What an optimal T2′ certificate looks like

Example 1: methylborane with the three bonds at B each 16° out of plane, in 6-311G

Methylborane (CH₅B, SMILES CB), with the three bonds at B each 16° out of plane. Its nuclei are fixed at these points, in Å:
C −0.659 −0.118 0
B 0.846 0.311 0
H3 −1.211 0.195 −0.883
H4 −0.68 −1.21 0
H5 −1.211 0.195 0.883
H6 1.413 −0.013 −0.971
H7 1.413 −0.013 0.971
We keep 12 electrons in 39 localized RHF/6-311G orbitals, and freeze 4 core electrons. Filled in Hartree–Fock: 1 = σ(C–B), 2 = σ(C–H3), 3 = σ(C–H4), 4 = σ(C–H5), 5 = σ(B–H6), 6 = σ(B–H7). Empty: 7 = σ*(C–B), 8 = σ*(C–H3), 9 = σ*(C–H4), 10 = σ*(C–H5), 11 = p(B), 12 = σ*(B–H6), 13 = σ*(B–H7). Outer (empty, and beyond the valence shells): 14–21 = s, s′, px, py, pz, px′, py′, pz′ on C; 22–29 = s, s′, px, py, pz, px′, py′, pz′ on B; 30–31 = s, s′ on H3; 32–33 = s, s′ on H4; 34–35 = s, s′ on H5; 36–37 = s, s′ on H6; 38–39 = s, s′ on H7.

H is the Hamiltonian in these orbitals, defined by its integrals rounded to doubles, and E₀ is its lowest singlet energy, in this finite basis and not the continuum. Energies are in millihartree, measured from the Hartree–Fock energy, rounded to −65.40206 hartree. Hartree–Fock means the solution that our iterations reach, which need not be the lowest. Bounds are proved, rounding errors included, and other numbers are only computed. The bounds are rounded outwards, and the windows between them come from the printed numbers. A solve can stop short of its optimum, usually by under 0.1 millihartree, so two solves of the same program can differ slightly.

A lower bound L comes from a semidefinite program that writes H − L as a sum of squares, plus terms that vanish at this electron number and spin. The P, Q and G conditions supply the squares O†O in which O is a sum of terms a_p a_q (P), of terms a†_p a†_q (Q), or of terms a†_p a_q and a constant (G). The T2′ condition supplies (C + u)†(C + u) + (C + v)(C + v)†, whose three-body parts cancel. Here C is a sum of cubic terms a†_p a_q a_r, and u and v are sums of single annihilators. We use the doublet part of T2′, in which C has spin ½ and is a sum of terms E_pq a_r, where E_pq = a†_p↑ a_q↑ + a†_p↓ a_q↓. The dual program minimizes the energy over one- and two-electron density matrices that give the vanishing terms a zero mean and no allowed square a negative one. No real state need have these relaxed density matrices. A square's mean is a quadratic form in its coefficients, so each condition says that this form's matrix has no negative eigenvalue. To write it, we normal-order the terms with respect to Hartree–Fock, and count distinct products of spin-orbital operators as orthonormal.

An upper bound comes from a trial state, for which we try two or more choices of orbitals and starting point, suggested by a rough solve with T2′, and keep the most promising. Apart from the bound, we compute the state's second-order perturbation correction, from a random sample of its terms if there are too many to sum. After the rough solve, each solve starts near the trial state's density matrices or from an earlier solution, so a relaxed value that hardly affects the lower bound can stay too close to the trial state's.

A selected-CI trial state of about 1.3 million determinants in localized orbitals gives E₀ ≤ −186.7, and second-order perturbation theory would lower its energy by 1.5. P, Q and G give E₀ ≥ −239.6, so the window between the bounds is 52.9 wide. Adding T2′ gives E₀ ≥ −189.8, a window of 3.1.

Where the energy is. The pair energy of two occupied orbitals is the mean of the terms of H that move an electron from each into the empty orbitals.
pair (a selection) | in the trial state | relaxed, with P, Q and G | relaxed, with T2′ too
1,1: σ(C–B), σ(C–B) | −14.3 | −20.2 | −14.6
1,2: σ(C–B), σ(C–H3) | −8.4 | −10.9 | −8.7
1,3: σ(C–B), σ(C–H4) | −9.5 | −12.7 | −9.8
2,3: σ(C–H3), σ(C–H4) | −8.3 | −10.7 | −8.5
2,4: σ(C–H3), σ(C–H5) | −8.2 | −10.5 | −8.4
3,3: σ(C–H4), σ(C–H4) | −18.9 | −23.9 | −19.1
5,6: σ(B–H6), σ(B–H7) | −6.1 | −8.2 | −6.4
6,6: σ(B–H7), σ(B–H7) | −19.0 | −23.3 | −19.3

Where the slack is. The certificate isn't unique, since a conserved quantity such as N̂ times an annihilator can be moved between C and u and v. We move all of those out of C, which makes its coefficients traceless. A block's weight is the sum of its squared coefficients, its rank counts its orthogonal squares that weigh over 1 millihartree, and its slack is the mean of its squares in the trial state. The slacks add up to the window, apart from rounding. A spin multiplet of squares counts once in the rank, and in full in the weight. With T2′, the ranks can depend on how many squares our solver starts with, and need not be what the optimum requires. With P, Q and G alone:
block | rank | weight | slack
singlet P | 563 | 92000 | 6.50
triplet P | 451 | 170000 | 8.97
singlet Q | 11 | 1200 | 3.35
triplet Q | 0 | under 1 | 0.00
singlet G | 244 | 79000 | 25.60
triplet G | 157 | 76000 | 8.38
With T2′:
block | rank | weight | slack
singlet P | 186 | 20000 | 0.08
triplet P | 164 | 25000 | 0.02
singlet Q | 2 | 120 | 0.03
triplet Q | 0 | under 1 | 0.00
singlet G | 29 | 2000 | 0.17
triplet G | 31 | 910 | 0.00
T2′ | 43 | 160000 | 2.72

Dressed annihilators. The Hartree–Fock state is annihilated by a_s if s is empty and by a†_s if s is filled. So call a_s the leading term of s, in u if s is empty and in v if it is filled. Let Z be the Gram matrix of the T2′ squares' coefficients, shared equally between the two spins, and let W be its block on the leading terms. Column s of Z W⁻¹ defines a square τ_s with the coefficient 1 on the leading term of s and 0 on the other leading terms. Here W is nearly singular, so in forming the τ_s we don't count the leading term of 11. With no repulsion, W could be f − μ on the empty orbitals and μ − f on the filled ones, for the Fock matrix f and a Fermi level μ. The table compares them, for the valence orbitals and one outer orbital of each type. It then gives, in thousandths, the trial state's mean of the leading term's square alone (n_s or 1 − n_s, for one spin), its mean of τ_s, and the mean of τ_s at the relaxed density matrices of P, Q and G, where a negative value is a violation. We start the solver with each W_ss near |f_ss − μ|. We stop it once the bound has settled, so a W_ss that hardly affects the bound can still be well off its optimal value.
orbital (a selection) | f_ss | W_ss | leading term alone | τ_s | τ_s, relaxed
1 σ(C–B) | −630 | 304 | 16.8 | 0.43 | −8.1
2 σ(C–H3) | −638 | 340 | 15.7 | 0.30 | −5.5
3 σ(C–H4) | −648 | 352 | 17.1 | 0.35 | −9.8
4 σ(C–H5) | −638 | 340 | 15.7 | 0.30 | −5.5
5 σ(B–H6) | −557 | 271 | 15.3 | 0.32 | −3.4
6 σ(B–H7) | −557 | 271 | 15.3 | 0.32 | −3.4
7 σ*(C–B) | 630 | 482 | 11.3 | 0.16 | −6.5
8 σ*(C–H3) | 649 | 504 | 11.8 | 0.13 | −3.8
9 σ*(C–H4) | 628 | 476 | 11.5 | 0.13 | −3.3
10 σ*(C–H5) | 649 | 504 | 11.8 | 0.13 | −3.8
11 p(B) | 148 | 43 | 7.8 | – | –
12 σ*(B–H6) | 677 | 539 | 9.7 | 0.11 | −3.3
13 σ*(B–H7) | 677 | 539 | 9.7 | 0.11 | −3.3
14 outer s(C) | 1694 | 1566 | 0.7 | 0.03 | −0.1
16 outer px(C) | 657 | 580 | 2.6 | 0.07 | −0.8
22 outer s(B) | 599 | 518 | 1.3 | 0.05 | −0.1
24 outer px(B) | 509 | 459 | 1.8 | 0.06 | −0.3
30 outer s(H3) | 476 | 439 | 0.9 | 0.04 | 0.0

Off the diagonal:
orbitals (a selection) | f_st | W_st
1,3 (occupied) | −110 | 93
1,2 (occupied) | −105 | 92
2,3 (occupied) | −98 | 86
2,4 (occupied) | −96 | 86
14,15 (empty) | 3859 | 3821
13,39 (empty) | −489 | −400
23,38 (empty) | 462 | 467
10,35 (empty) | −434 | −375

Double excitations. If the state has the amplitude t on the excitation i↑ j↓ → a↑ b↓, then to first order τ_a needs the term −t E_bj a_i and τ_i the term t E_jb a_a, in order to vanish on it. First-order perturbation theory with the diagonal of f gives t = −(ai|bj)/Δ, where Δ = f_aa + f_bb − f_ii − f_jj. The trial state's counterpart is ⟨a†_a↑ a†_b↓ a_j↓ a_i↑⟩.
i,j → a,b (a selection) | (ai|bj) | Δ | first-order t | trial state | coefficient in τ_a | in τ_i
1,1 → 7,7: σ(C–B), σ(C–B) → σ*(C–B), σ*(C–B) | 131 | 2520 | −0.052 | −0.067 | 0.067 | −0.057
1,1 → 11,11: σ(C–B), σ(C–B) → p(B), p(B) | 24 | 1556 | −0.015 | −0.019 | – | −0.021
1,2 → 7,8: σ(C–B), σ(C–H3) → σ*(C–B), σ*(C–H3) | 44 | 2547 | −0.017 | −0.019 | 0.019 | −0.014
1,3 → 7,9: σ(C–B), σ(C–H4) → σ*(C–B), σ*(C–H4) | 43 | 2536 | −0.017 | −0.018 | 0.019 | −0.013
1,3 → 7,11: σ(C–B), σ(C–H4) → σ*(C–B), p(B) | 30 | 2056 | −0.015 | −0.020 | 0.019 | −0.016
2,3 → 8,9: σ(C–H3), σ(C–H4) → σ*(C–H3), σ*(C–H4) | 41 | 2563 | −0.016 | −0.018 | 0.018 | −0.011
2,4 → 8,10: σ(C–H3), σ(C–H5) → σ*(C–H3), σ*(C–H5) | 41 | 2574 | −0.016 | −0.018 | 0.018 | −0.011
3,3 → 9,9: σ(C–H4), σ(C–H4) → σ*(C–H4), σ*(C–H4) | 154 | 2552 | −0.060 | −0.083 | 0.081 | −0.065
3,3 → 11,11: σ(C–H4), σ(C–H4) → p(B), p(B) | 19 | 1592 | −0.012 | −0.016 | – | −0.017
4,4 → 10,10: σ(C–H5), σ(C–H5) → σ*(C–H5), σ*(C–H5) | 157 | 2574 | −0.061 | −0.084 | 0.080 | −0.068
5,6 → 11,11: σ(B–H6), σ(B–H7) → p(B), p(B) | 16 | 1410 | −0.011 | −0.015 | – | −0.013
6,6 → 11,11: σ(B–H7), σ(B–H7) → p(B), p(B) | 33 | 1410 | −0.023 | −0.027 | – | −0.031
6,6 → 11,13: σ(B–H7), σ(B–H7) → p(B), σ*(B–H7) | 11 | 1939 | −0.006 | −0.014 | – | −0.012
6,6 → 13,13: σ(B–H7), σ(B–H7) → σ*(B–H7), σ*(B–H7) | 142 | 2468 | −0.058 | −0.082 | 0.076 | −0.066
6,6 → 38,38: σ(B–H7), σ(B–H7) → outer s(H7), outer s(H7) | 23 | 2022 | −0.011 | −0.017 | 0.015 | −0.016

Other terms. These are the largest coefficients of E_pq a_r in some of the τ_s. Before each we give the integral (sr|pq), to which its product with a†_s contributes.

τ_7, led by σ*(C–B):
p,q,r | (sr|pq) | coefficient
20,20,1: outer py′(C), outer py′(C), σ(C–B) | 152 | 0.09
21,21,1: outer pz′(C), outer pz′(C), σ(C–B) | 152 | 0.09
29,29,1: outer pz′(B), outer pz′(B), σ(C–B) | −92 | −0.08
11,11,1: p(B), p(B), σ(C–B) | −74 | −0.08
27,27,1: outer px′(B), outer px′(B), σ(C–B) | −93 | −0.08
19,19,1: outer px′(C), outer px′(C), σ(C–B) | 151 | 0.08
13,13,1: σ*(B–H7), σ*(B–H7), σ(C–B) | −72 | −0.08
12,12,1: σ*(B–H6), σ*(B–H6), σ(C–B) | −72 | −0.08

τ_13, led by σ*(B–H7):
p,q,r | (sr|pq) | coefficient
39,39,6: outer s′(H7), outer s′(H7), σ(B–H7) | −187 | −0.09
13,6,6: σ*(B–H7), σ(B–H7), σ(B–H7) | 142 | 0.08
39,6,39: outer s′(H7), σ(B–H7), outer s′(H7) | −93 | −0.07
6,6,13: σ(B–H7), σ(B–H7), σ*(B–H7) | 588 | 0.06
39,39,13: outer s′(H7), outer s′(H7), σ*(B–H7) | 617 | 0.06
6,6,6: σ(B–H7), σ(B–H7), σ(B–H7) | −55 | −0.05
6,6,5: σ(B–H7), σ(B–H7), σ(B–H6) | 29 | 0.05
39,39,5: outer s′(H7), outer s′(H7), σ(B–H6) | 31 | 0.05

How the squares rebuild H. The term a†_s↑ a†_p↓ a_q↓ a_r↑ has the coefficient (sr|pq) in H. The T2′ squares supply it through products of a cubic term with a single operator from u or v, which can carry any of the four indices, and through products of two cubic terms. Up to rounding, the parts in each row add up to the integral.
integral (a selection) | value | single s | single r | single p | single q | two cubic terms | P | Q and G
(1,4|1,4) | 20 | 2 | 1 | 2 | 1 | −2 | 1 | 16
(3,9|3,9) | 154 | 23 | 41 | 23 | 41 | 6 | 12 | 10
(4,10|4,10) | 157 | 23 | 43 | 23 | 43 | 5 | 11 | 11
(4,35|10,35) | −91 | −9 | −36 | 0 | −36 | 0 | −11 | 0
(5,37|12,37) | −93 | −8 | −41 | 0 | −35 | 0 | −9 | 0
(9,33|9,33) | 107 | 2 | 17 | 2 | 17 | 2 | 68 | 0
(12,37|12,37) | 119 | 5 | 28 | 5 | 28 | 2 | 51 | 0

Example 2: the molecule C₂H₇B (SMILES CBC) with its C1–B–C3–H8 dihedral at 90°, in the valence orbitals of 6-31G

The definitions and methods carry over from above, with every symbol now referring to this example.

The molecule C₂H₇B (SMILES CBC, with its heavy atoms numbered from the left), turned about its B–C3 bond so that the dihedral C1–B–C3–H8 is 90° (from 105°). Its nuclei are fixed at these points, in Å:
C1 0.584 0.019 −1.254
B −0.362 0.44 −0.072
C3 −0.358 −0.327 1.3
H4 1.393 0.747 −1.323
H5 1.046 −0.958 −1.134
H6 0.083 0.044 −2.22
H7 −1.09 1.35 −0.217
H8 0.373 0.146 1.956
H9 −1.311 −0.315 1.824
H10 −0.036 −1.362 1.199
We keep 18 electrons in 19 delocalized RHF/6-31G valence orbitals, freeze 6 core electrons and leave out everything beyond the span of the intrinsic atomic orbitals (built on a minimal ANO-RCC basis). They are named by their main parts. Filled in Hartree–Fock: 1 = σ(C1–B) + σ(C1–H4) + σ(C1–H5) + σ(C1–H6) + σ(B–C3) + σ(C3–H8) + σ(C3–H9) + σ(C3–H10), 2 = σ(C1–B) + σ(C1–H4) + σ(C1–H5) + σ(C1–H6) − σ(B–C3) − σ(C3–H8) − σ(C3–H9) − σ(C3–H10), 3 = σ(C1–B) − σ(C1–H5) + σ(B–C3) + σ(B–H7) − σ(C3–H10), 4 = σ(C1–B) − σ(C1–H4) + σ(C1–H5) − σ(C1–H6) + σ(B–C3) − σ(B–H7) − σ(C3–H9) + σ(C3–H10), 5 = σ(C1–H4) − σ(C1–H6) + σ(C3–H8) − σ(C3–H9) − σ(C3–H10), 6 = σ(C1–H5) − σ(C1–H6) + σ(B–C3) + σ(C3–H9) − σ(C3–H10), 7 = σ(C1–H4) − σ(C1–H5) − σ(C1–H6) − σ(C3–H8) + σ(C3–H9) + σ(C3–H10), 8 = σ(C1–B) − σ(C1–H4) − σ(C1–H6) − σ(B–C3) + σ(C3–H9), 9 = σ(C1–H5) − σ(B–C3) + σ(B–H7) + σ(C3–H10). Empty: 10 = p(B), 11 = σ*(C1–B) + σ*(C1–H4) − σ*(C1–H5) + σ*(C1–H6) − σ*(B–C3) + σ*(B–H7) + σ*(C3–H9) − σ*(C3–H10), 12 = σ*(C1–B) + σ*(C1–H5) + σ*(B–C3) − σ*(C3–H10), 13 = σ*(C1–B) + σ*(C1–H4) + σ*(C1–H5) − σ*(B–C3) − σ*(B–H7) + σ*(C3–H8) + σ*(C3–H10), 14 = σ*(C1–B) − σ*(C1–H4) − σ*(B–C3) − σ*(B–H7) + σ*(C3–H8) − σ*(C3–H9) − σ*(C3–H10), 15 = σ*(C1–B) + σ*(C1–H4) − σ*(C1–H6) − σ*(B–C3) − σ*(B–H7) − σ*(C3–H8), 16 = σ*(C1–H6) − σ*(C3–H9), 17 = σ*(C1–H4) − p(B) + σ*(C3–H8) − σ*(C3–H9) − σ*(C3–H10), 18 = σ*(C1–B) − σ*(C1–H5) + σ*(B–C3) + σ*(C3–H10), 19 = σ*(C1–B) + σ*(C1–H5) − σ*(C1–H6) − σ*(B–C3) + σ*(B–H7) − σ*(C3–H9).

Energies are in millihartree, measured from the Hartree–Fock energy, rounded to −104.45507 hartree.

A selected-CI trial state of about 1 million determinants in localized orbitals gives E₀ ≤ −178.3, and second-order perturbation theory would lower its energy by 0.15. P, Q and G give E₀ ≥ −248.2, so the window between the bounds is 69.9 wide. Adding T2′ gives E₀ ≥ −179.9, a window of 1.6.

Where the energy is.
pair (a selection) | in the trial state | relaxed, with P, Q and G | relaxed, with T2′ too
2,8 | −4.0 | −6.6 | −4.0
3,3 | −5.9 | −8.6 | −5.9
3,8 | −4.0 | −7.0 | −4.1
3,9 | −6.8 | −9.2 | −6.8
4,6 | −7.0 | −8.4 | −7.1
4,8 | −5.5 | −6.9 | −5.5
5,5 | −5.5 | −6.6 | −5.5
5,7 | −10.2 | −11.8 | −10.2
8,8 | −6.0 | −6.8 | −6.1
9,9 | −6.4 | −7.8 | −6.4

Where the slack is. With P, Q and G alone:
block | rank | weight | slack
singlet P | 41 | 2200 | 4.34
triplet P | 21 | 7000 | 9.42
singlet Q | 31 | 2200 | 5.43
triplet Q | 3 | 52 | 0.20
singlet G | 84 | 17000 | 39.33
triplet G | 53 | 5400 | 11.10
With T2′:
block | rank | weight | slack
singlet P | 16 | 970 | 0.04
triplet P | 0 | under 1 | 0.00
singlet Q | 9 | 1200 | 0.06
triplet Q | 0 | under 1 | 0.00
singlet G | 12 | 1500 | 0.18
triplet G | 6 | 53 | 0.00
T2′ | 19 | 19000 | 1.22

Dressed annihilators.
orbital | f_ss | W_ss | leading term alone | τ_s | τ_s, relaxed
1 | −967 | 672 | 7.2 | 0.06 | −4.3
2 | −925 | 642 | 7.9 | 0.06 | −4.3
3 | −642 | 381 | 10.9 | 0.12 | −7.8
4 | −575 | 317 | 11.5 | 0.09 | −5.9
5 | −553 | 313 | 13.3 | 0.12 | −7.4
6 | −534 | 285 | 12.5 | 0.09 | −4.9
7 | −529 | 289 | 13.1 | 0.12 | −6.1
8 | −449 | 182 | 13.2 | 0.21 | −5.3
9 | −445 | 191 | 12.2 | 0.16 | −3.7
10 | 167 | 50 | 7.5 | 0.34 | −8.8
11 | 559 | 436 | 11.5 | 0.07 | −6.4
12 | 582 | 457 | 10.5 | 0.08 | −6.1
13 | 604 | 487 | 10.8 | 0.05 | −5.4
14 | 646 | 509 | 11.0 | 0.06 | −4.2
15 | 650 | 512 | 11.0 | 0.06 | −4.0
16 | 671 | 541 | 10.9 | 0.05 | −3.9
17 | 673 | 532 | 10.6 | 0.06 | −3.2
18 | 777 | 621 | 9.4 | 0.05 | −3.2
19 | 846 | 688 | 8.3 | 0.04 | −2.9

Double excitations.
i,j → a,b (a selection) | (ai|bj) | Δ | first-order t | trial state | coefficient in τ_a | in τ_i
3,3 → 10,10 | 46 | 1618 | −0.028 | −0.042 | 0.032 | −0.042
4,4 → 11,11 | 39 | 2268 | −0.017 | −0.023 | 0.021 | −0.020
4,4 → 16,16 | 40 | 2492 | −0.016 | −0.022 | 0.020 | −0.017
5,5 → 10,10 | 24 | 1440 | −0.017 | −0.020 | 0.019 | −0.020
5,5 → 15,15 | 40 | 2406 | −0.017 | −0.023 | 0.022 | −0.016
5,5 → 17,17 | 53 | 2452 | −0.022 | −0.029 | 0.028 | −0.020
5,7 → 17,14 | −35 | 2401 | 0.015 | 0.020 | −0.019 | 0.014
6,6 → 11,11 | 32 | 2186 | −0.015 | −0.020 | 0.019 | −0.017
6,6 → 12,12 | 33 | 2232 | −0.015 | −0.020 | 0.019 | −0.017
6,6 → 18,18 | 41 | 2622 | −0.016 | −0.021 | 0.019 | −0.015
7,5 → 17,15 | 37 | 2405 | −0.015 | −0.022 | 0.021 | −0.015
7,7 → 17,17 | 49 | 2404 | −0.020 | −0.028 | 0.027 | −0.019
8,8 → 12,12 | 40 | 2062 | −0.019 | −0.026 | 0.026 | −0.024
9,9 → 13,13 | 34 | 2098 | −0.016 | −0.024 | 0.022 | −0.020
9,9 → 19,19 | 49 | 2582 | −0.019 | −0.025 | 0.023 | −0.019

Other terms.

τ_9:
p,q,r | (sr|pq) | coefficient
13,19,3 | −71 | 0.08
3,3,3 | 55 | −0.07
3,9,3 | 104 | −0.07
9,3,3 | 104 | −0.07
19,13,3 | −71 | 0.05
14,19,3 | −43 | 0.05
1,3,3 | 33 | −0.05
9,9,3 | 40 | −0.04

τ_14:
p,q,r | (sr|pq) | coefficient
1,2,8 | 37 | 0.04
2,1,8 | 37 | 0.04
10,10,3 | −45 | −0.04
5,7,8 | 29 | 0.04
7,5,8 | 29 | 0.04
4,6,8 | 22 | 0.03
6,4,8 | 22 | 0.03
10,3,10 | −29 | −0.03

How the squares rebuild H.
integral (a selection) | value | single s | single r | single p | single q | two cubic terms | P | Q and G
(1,2|1,2) | 158 | 9 | 6 | 9 | 6 | 65 | 0 | 62
(1,2|9,18) | −42 | −2 | 0 | −5 | −23 | −3 | 0 | −9
(1,2|14,17) | −105 | −13 | −11 | −12 | −14 | −50 | 0 | −6
(5,7|5,7) | 161 | 16 | 16 | 16 | 16 | 57 | 0 | 39
(5,7|10,7) | −38 | 0 | −6 | −4 | −21 | −4 | 0 | −3
(5,7|14,17) | −112 | −20 | −18 | −11 | −12 | −45 | 0 | −5
(7,17|7,17) | 49 | 6 | 14 | 6 | 14 | −6 | 3 | 11
(9,19|9,19) | 49 | 4 | 16 | 4 | 16 | −4 | 5 | 9
(11,16|11,16) | 98 | 8 | 7 | 8 | 7 | 35 | 30 | 3
(12,13|12,13) | 88 | 9 | 4 | 9 | 4 | 31 | 26 | 4